A particle in a polyiamond of 41 triangles

·· ·· ·· ▲A ▼B ▲C ▼D ▲E ·· ·· ··
·· ▼F ▲G ▼H ▲I ▼J ▲K ▼L ▲M ·· ··
·· ▲N ▼O ▲P ▼Q ▲R ▼S ▲T ▼U ▲V ▼W
▲X ▼Y ▲Z ▼a ▲b ▼c ▲d ▼e ▲f ▼g ··
·· ·· ▼h ▲i ▼j ▲k ▼l ▲m ▼n ·· ··
·· ·· ·· ·· ·· ▼o ·· ·· ·· ·· ··

These equilateral triangles of side 1 are joined along their common edges. Bound the lowest eigenvalue λ₁ of the continuum −∇² with hard walls. Where is the particle?

Bounds are rounded outwards (lower ones down, upper ones up), and the tabulated levels μ are rounded down. Gaps come from the printed bounds.

The area is 41√3/4, so Faber–Krahn gives λ₁ ≥ 1.023. Along the three lattice directions, chord lengths ℓ are at most (5, 5, 5) in P, Q, R, S, a, b and c; (5, 5, 4) in I, J, K, O, T, d, e and j; (5, 4, 4) in G, H, L, U, k and l. Each chord costs at least π²/ℓ², |∇ψ|² is 2/3 of the three squared derivatives' sum, and no triangle, listed or not, has a smaller Σ1/ℓ² than the first, so λ₁ ≥ (2π²/3)(1/25 + 1/25 + 1/25) ≥ 0.7895.

Crouzeix–Raviart functions are linear on each triangle and match only at edge midpoints. Their lowest level μ obeys μu = 16u − 4s, where s sums u over the other edges of an edge's two triangles. By Collatz–Wielandt, the largest s/u for any positive u on the 52 inner edges bounds μ from below:

edge | u | s | s/u ≤
AB | 16 | 33 + 25 = 58 | 3.625
AH | 33 | 16 + 44 + 63 = 123 | 3.728
BC | 25 | 16 + 24 + 51 = 91 | 3.640
CD | 24 | 25 + 51 + 14 = 90 | 3.750
CJ | 51 | 25 + 24 + 72 + 70 = 191 | 3.746
DE | 14 | 24 + 28 = 52 | 3.715
EL | 28 | 14 + 57 + 32 = 103 | 3.679
FG | 24 | 44 + 45 = 89 | 3.709
GH | 44 | 33 + 24 + 45 + 63 = 165 | 3.750
GO | 45 | 24 + 44 + 36 + 65 = 169 | 3.756
HI | 63 | 33 + 44 + 72 + 85 = 234 | 3.715
IJ | 72 | 51 + 63 + 85 + 70 = 269 | 3.737
IQ | 85 | 63 + 72 + 86 + 97 = 318 | 3.742
JK | 70 | 51 + 72 + 57 + 82 = 262 | 3.743
KL | 57 | 28 + 70 + 82 + 32 = 212 | 3.720
KS | 82 | 70 + 57 + 96 + 83 = 306 | 3.732
LM | 32 | 28 + 57 + 34 = 119 | 3.719
MU | 34 | 32 + 60 + 35 = 127 | 3.736
NO | 36 | 45 + 23 + 65 = 133 | 3.695
NY | 23 | 36 + 16 + 34 = 86 | 3.740
OP | 65 | 45 + 36 + 86 + 76 = 243 | 3.739
PQ | 86 | 85 + 65 + 76 + 97 = 323 | 3.756
Pa | 76 | 65 + 86 + 58 + 76 = 285 | 3.750
QR | 97 | 85 + 86 + 96 + 97 = 364 | 3.753
RS | 96 | 82 + 97 + 97 + 83 = 359 | 3.740
Rc | 97 | 97 + 96 + 86 + 85 = 364 | 3.753
ST | 83 | 82 + 96 + 60 + 72 = 310 | 3.735
TU | 60 | 34 + 83 + 72 + 35 = 224 | 3.734
Te | 72 | 83 + 60 + 73 + 53 = 269 | 3.737
UV | 35 | 34 + 60 + 15 + 21 = 130 | 3.715
VW | 15 | 35 + 21 = 56 | 3.734
Vg | 21 | 35 + 15 + 27 = 77 | 3.667
XY | 16 | 23 + 34 = 57 | 3.563
YZ | 34 | 23 + 16 + 58 + 30 = 127 | 3.736
Za | 58 | 76 + 34 + 30 + 76 = 216 | 3.725
Zh | 30 | 34 + 58 + 18 = 110 | 3.667
ab | 76 | 76 + 58 + 86 + 65 = 285 | 3.750
bc | 86 | 97 + 76 + 65 + 85 = 323 | 3.756
bj | 65 | 76 + 86 + 35 + 45 = 242 | 3.724
cd | 85 | 97 + 86 + 73 + 63 = 319 | 3.753
de | 73 | 72 + 85 + 63 + 53 = 273 | 3.740
dl | 63 | 85 + 73 + 44 + 33 = 235 | 3.731
ef | 53 | 72 + 73 + 27 + 26 = 198 | 3.736
fg | 27 | 21 + 53 + 26 = 100 | 3.704
fn | 26 | 53 + 27 + 16 = 96 | 3.693
hi | 18 | 30 + 35 = 65 | 3.612
ij | 35 | 65 + 18 + 45 = 128 | 3.658
jk | 45 | 65 + 35 + 44 + 24 = 168 | 3.734
kl | 44 | 63 + 45 + 24 + 33 = 165 | 3.750
ko | 24 | 45 + 44 = 89 | 3.709
lm | 33 | 63 + 44 + 16 = 123 | 3.728
mn | 16 | 26 + 33 = 59 | 3.688

So μ ≥ 16 − 4×323/86 = 42/43, from PQ and bc. Liu's bound 1/λ₁ ≤ 1/μ + (0.1893h)² allows for what such functions miss on triangles of side h. With h = 1 it gives λ₁ ≥ 0.9437. From above, take a continuous piecewise linear ψ with these values on the lattice with h = 1/2, where dots lie on the wall:

                 ·   ·   ·   ·   ·
               ·   4   5   5   4   ·
     ·   ·   ·   6   9  10   9   6   ·
       ·   3   7  12  15  15  12   7   ·
         ·   7  13  17  18  17  13   7   ·   ·   ·
       ·   6  12  17  20  20  17  12   6   2   ·
     ·   4  10  15  19  20  19  15   9   4   ·
   ·   2   6  11  15  17  17  15  10   5   ·
 ·   ·   ·   5   9  12  13  12   9   5   ·
           ·   4   6   7   7   6   4   ·
             ·   ·   ·   3   ·   ·   ·
                       ·   ·
                         ·

With Σψ² = 8320 and Σψψ′ = 23195 over neighbouring pairs, λ₁ ≤ 32(24960 − 23195)/(24960 + 23195) ≤ 1.173. On finer meshes, the same two methods give:

h | edges | μ | lower | upper | gap/upper | time
1/2 | 227 | 1.099 | 1.088 | 1.164 | 6.5% | 20 ms
1/4 | 946 | 1.116 | 1.113 | 1.137 | 2.1% | 30 ms
1/8 | 3860 | 1.12203 | 1.1213 | 1.1287 | 0.66% | 80 ms
1/16 | 15592 | 1.1239 | 1.1237 | 1.1262 | 0.22% | 0.8 s (also bounding λ₂ to λ₅)

Given λ₂ ≥ 2.79 from the last mesh, Lehmann–Goerisch with 2901 quartic functions narrows this to 1.1249393 ≤ λ₁ ≤ 1.1249454.

From the largest down, the probabilities in the best trial state, and in brackets those of the Crouzeix–Raviart eigenvector at h = 1 (both uncertified), are R 9.4% (9.0%), c 7.9% (7.8%), Q 7.9% (7.7%), S 7.6% (7.1%), P 5.5% (5.6%), b 5.4% (5.5%), d 5.3% (5.2%), I 5.2% (5.1%), T 5.1% (4.8%), K 5.0% (4.6%), a 4.6% (4.7%), e 4.3% (4.1%) and the other 29 together 26.8% (28.8%).